Sums of squares for the gap of a 5-state chain with a matrix-product ground state

On an infinite chain with the states |0⟩, |1⟩, |2⟩, |3⟩, |4⟩, Ω has amplitudes ⋯A(s₁)A(s₂)⋯, where
A(0) = [[0,1,0], [0,0,−1], [1,0,0]]
A(1) = [[0,0,1], [−2,0,0], [0,1,0]]
A(2) = [[1,0,0], [0,2,0], [0,0,2]]
A(3) = [[0,2,0], [0,0,1], [−2,0,0]]
A(4) = [[0,0,2], [1,0,0], [0,−1,0]]
In H = Σhᵢ, each h projects 2 adjacent sites on the kernel of their density matrix in Ω. Bound the bulk gap Δ.

All bounds are rounded outwards (lower ones down, upper ones up). The percentage width comes from the printed bounds.

The entries of A(s₁)A(s₂) give the 2-site states that occur in Ω:
(1,1): −2|01⟩ + |04⟩ + |10⟩ − 2|13⟩ + |22⟩ − 4|31⟩ + 2|34⟩ + 2|40⟩ − 4|43⟩
(1,2): 2|02⟩ + |11⟩ − |14⟩ + |20⟩ + 2|23⟩ + 4|32⟩ + 2|41⟩ − 2|44⟩
(1,3): −|00⟩ + |03⟩ + 2|12⟩ + |21⟩ + 2|24⟩ − 2|30⟩ + 2|33⟩ + 4|42⟩
(2,1): −|00⟩ + 2|03⟩ − 2|12⟩ − 4|21⟩ + 2|24⟩ + |30⟩ − 2|33⟩ + |42⟩
(2,2): −|01⟩ + |04⟩ − 2|10⟩ − 4|13⟩ + 4|22⟩ + |31⟩ − |34⟩ + |40⟩ + 2|43⟩
(2,3): −2|02⟩ − 2|11⟩ − 4|14⟩ − 2|20⟩ + 2|23⟩ + 2|32⟩ + |41⟩ + 2|44⟩
(3,1): |02⟩ − 2|11⟩ + |14⟩ + 2|20⟩ − 4|23⟩ − 2|32⟩ + 2|41⟩ − |44⟩
(3,2): |00⟩ + 2|03⟩ + 2|12⟩ + 2|21⟩ − 2|24⟩ − 2|30⟩ − 4|33⟩ − 2|42⟩
(3,3): |01⟩ + 2|04⟩ − |10⟩ + |13⟩ + 4|22⟩ − 2|31⟩ − 4|34⟩ + |40⟩ − |43⟩
They span 9 of 25 dimensions. Products of length 2 span all 3×3 matrices and 3 sites have exactly 9 zero-energy states. So on any longer stretch those differ only by their end indices, and Ω is the infinite chain's only one. The range of h, split into the parts P that it does not mix, is the orthogonal complement, spanned by these vectors:
P₁: 2|00⟩ + |24⟩; |03⟩ − |12⟩ + |21⟩ − |24⟩ + |30⟩ + |42⟩; |03⟩ + 2|12⟩ − |21⟩ + |30⟩ + |33⟩ − |42⟩; 2|21⟩ + 2|24⟩ + 2|30⟩ − |33⟩; |03⟩ − 2|12⟩ + |21⟩ + 2|24⟩ − 2|30⟩ + |33⟩ − 2|42⟩
P₂: |10⟩ + |13⟩ + |22⟩ + |34⟩ + |40⟩ + |43⟩; |01⟩ − |13⟩ − |31⟩ − 2|40⟩; 2|10⟩ − |13⟩ − |34⟩ − |40⟩; 2|01⟩ + |04⟩ − |13⟩ − |22⟩ + |40⟩; 2|01⟩ − |04⟩ + |22⟩ + |31⟩ + |34⟩ + |40⟩ − |43⟩; |01⟩ − 2|04⟩ − |31⟩ + 2|40⟩ + |43⟩
P₃: |02⟩ + |44⟩; |02⟩ − |11⟩ − |20⟩ + |23⟩ − |32⟩ − |44⟩; |02⟩ − 2|14⟩ − |23⟩ − 2|41⟩ − |44⟩; |02⟩ − 2|11⟩ + |14⟩ − |20⟩ − |23⟩ + 2|32⟩ − 2|41⟩; |02⟩ − 2|11⟩ − |14⟩ + 3|20⟩ + 2|23⟩ − |32⟩ − 2|41⟩

The transfer map E(X) = ΣA(s)XA(s)ᵀ is [[1,5,5], [5,4,2], [5,2,4]] on X₁₁,X₂₂,X₃₃ and [[2,1,0], [−3,4,−3], [−3,−1,2]] on X₁₂,X₂₃,X₃₁ (likewise transposed). From (x + 4)(x − 2)(x − 5)²(x − 11)(x² − 3x + 5)² = 0 its top eigenvalue is λ = 11, with left eigenvector L = diag(1, 1, 1) and right R = diag(1, 1, 1). The next in modulus is 5, so the correlation length is 1.27.

One site has density matrix [[3,0,0,−1,0], [0,6,0,0,−1], [0,0,9,0,0], [−1,0,0,9,0], [0,−1,0,0,6]]/33. A single mode Σₓe^(ikx)(Oₓ − ⟨O⟩)Ω is orthogonal to Ω, so Δ is at most its energy f/S, where f and S are the Fourier sums over all x of ⟨O₀†HOₓ⟩ and of the connected Cₓ = ⟨O₀†Oₓ⟩. The 9 best distinct bounds from the |s⟩⟨t|, with k the best multiple of π/2 or π/3 for each O:
O | ⟨O⟩ | C₀, C₁, C₂ | f | k | S | Δ ≤
|2⟩⟨0| | 0 | 1/11, 8/363, 32/3993 | 0.0995 + 0.0151 cos k | 0 | 166/1023 | 0.707
|2⟩⟨1| | 0 | 2/11, 14/363, 32/3993 | 0.213 + 0.0275 cos k | 0 | 94/341 | 0.873
|2⟩⟨3| | 0 | 3/11, 20/363, 32/1331 | 0.3135 + 0.02276 cos k | 0 | 157/341 | 0.731
|2⟩⟨4| | 0 | 2/11, 14/363, 20/1331 | 0.2006 + 0.02841 cos k | 0 | 950/3069 | 0.740
|3⟩⟨0| | −1/33 | 98/1089, −13/1089, 79/11979 | 0.0843 − 0.0136 cos k | π | 210/1573 | 0.734
|3⟩⟨2| | 0 | 3/11, 20/363, 32/1331 | 0.2756 − 0.004613 cos k | 0 | 157/341 | 0.589
|3⟩⟨4| | 0 | 2/11, −2/121, −12/1331 | 0.1524 − 0.03720 cos k | π/3 | 897/5038 | 0.752
|4⟩⟨0| | 0 | 1/11, 5/363, 26/3993 | 0.1114 − 0.004171 cos k | 0 | 425/3069 | 0.775
|4⟩⟨2| | 0 | 3/11, 14/363, 20/1331 | 0.332 + 0.0119 cos k | 0 | 0.400 | 0.860
Optimizing a plane wave of one tensor B that replaces the A's on 1, 2, 3 sites (36, 180, 900 parameters, 6 s) gives Δ ≤ 0.163, 0.149, 0.148 at k = 0.

Lower bounds. Let εₘ be the least nonzero level of m consecutive terms with open ends. Terms more than 1 apart commute, so their products are ≥ 0, and ‖h‖ ≤ 1. Squaring the block and adding its translates, as Knabe did, then gives Δ ≥ (mεₘ − 1)/(m − 1), which no length below makes positive. More flexibly, a semidefinite program makes Σᵢⱼhᵢhⱼ/(m − |i − j|) − γΣhᵢ/m + Y⊗1 − 1⊗Y ≥ 0 on the block, where Y acts on the excited states of m − 1 terms, within each class of strings that they connect. Over all translates Y cancels and only distant products are missing, so H² ≥ γH and Δ ≥ γ.
m | largest matrix | εₘ ≥ | unknowns in Y | γ | seconds
2 | 42 | 0.0994 | 51 | fails (≈ −0.34) | 0.07
3 | 209 | 0.1360 | 2301 | 0.113 | 7

What mattered at m = 3. Each version of that inequality is limited by a worst block state (uncertified), whose products at distance 0, 1, … add up to about the best γ, in units of its energy. With Y = 0 it has 7, 51, 42% of its energy on successive terms, whereas Y forces equal shares.
version | % of its energy in the leading parts of h | products by distance | γ
Y = 0 | P₂: 44, P₁: 34, P₃: 22 | 1.000, −1.298, 0.029 | none
no products beyond distance 1 | P₂: 40, P₁: 30, P₃: 30 | 1.000, −1.102 | none
full | P₂: 38, P₃: 33, P₁: 29 | 1.000, −0.949, 0.063 | 0.113
The best trial state puts 27, 38, 35% of its energy in P₁, P₂, P₃.

So 0.113 ≤ Δ ≤ 0.148, a width of 24% of the upper bound. A ring of 6 sites has gap 0.148 (uncertified).